A Delsarte–Yudin test of orthogonal simplices with 4, 4 and 6 vertices as a ground state of 1/r² on S¹⁰

N = 14 classical particles lie on the unit sphere in ℝ¹¹, and r is the chord between two. The energy E sums 1/r² over all 91 pairs, and E₀ is its minimum. The candidate is the vertices of regular simplices of 4, 4 and 6 points, centred at 0 in mutually orthogonal subspaces.

Bounds are rounded outwards (lower ones down, upper ones up). Unlike other decimals, differences from a bound (also as percentages) use its printed value.

The simplices contain 12 pairs with inner product −1/3 and 15 pairs with inner product −1/5, and the other 64 pairs are orthogonal.

With t = x·y = 1 − r²/2, a pair has f(t) = 1/(2 − 2t). The zonal polynomials of S¹⁰ are P₁ = t, P₂ = (11t² − 1)/10, P₃ = (13t³ − 3t)/10, P₄ = (65t⁴ − 26t² + 1)/40, P₅ = (17t⁵ − 10t³ + t)/8, … Decimals are calculated from unrounded values, and then rounded.
t | partners n (mean) | f | P₂ | P₃ | P₄ | P₅
−1/3 | 12/7 | 3/8 | 1/45 | 7/135 | −11/405 | −1/243
−1/5 | 15/7 | 5/12 | −7/125 | 31/625 | 1/625 | −49/3125
0 | 64/7 | 1/2 | −1/10 | 0 | 1/40 | 0
So E/N = ½ Σ n f = 171/56. The candidate's structure factors S_k = 1 + Σ n P_k are S₁ = 0, S₂ = 2/525, S₃ = 9412/7875, S₄ = 28006/23625, S₅ = 339968/354375, so it's a 1-design. Any configuration's S_k are sums of squares, and for h = Σ c_k P_k,
2E/N = 14c₀ − h(1) + Σ n (f − h) + Σ_(k≥1) c_k S_k.
A bound needs h ≤ f and c₁, c₂, … ≥ 0.

Interpolating f at its own −1/3, −1/3, −1/5, −1/5, 0, 0 gives Newton coefficients 3/8, 9/32, 15/64, 25/128, 25/128, 25/128, and h = 45619/82368 + (1565/2496) P₁ + (3805/6336) P₂ + (58765/127296) P₃ + (155/624) P₄ + (25/272) P₅. It proves E₀/N ≥ 2.5852, and misses the candidate by (c₂S₂ + c₃S₃ + c₄S₄ + c₅S₅)/2 ≈ 0.468.

In an ideal 2-design, the 13 partners would have Σt = −1, Σt² = 3/11. Radau quadrature puts them at −1 and the root of 33t + 2, with weights 0.23, 12.77. The divided differences of f at −1, −2/33, −2/33 are
order 0: 1/4, 33/70, 33/70
order 1: 33/140, 1089/2450
order 2: 1089/4900
Newton's products expand as
t + 1 = 1 + P₁
(t + 1)(t + 2/33) = 5/33 + (35/33) P₁ + (10/11) P₂
So h = 509/980 + (33/70) P₁ + (99/490) P₂. The slack f − h = (1089/4900)(t + 1)(t + 2/33)²/(1 − t) is nonnegative on [−1, 1). Hence E₀/N ≥ (14c₀ − h(1))/2 = (14 × 509/980 − 167/140)/2, and
3.0392 ≤ E₀/N ≤ 3.0536.

These bounds differ by 0.0144, which is 2.4% of the 0.603 saved over random positions. Of the slack, 49.6% comes from t = −1/3, 21.6% from t = −1/5, 26.1% from t = 0 and 2.7% from S₂. The best of 100 numerical descents has the candidate's energy, to 0.01% of the gap, so its optimality is left open here.

Lower degrees give 3.017 (degree 1, contacts at −0.077).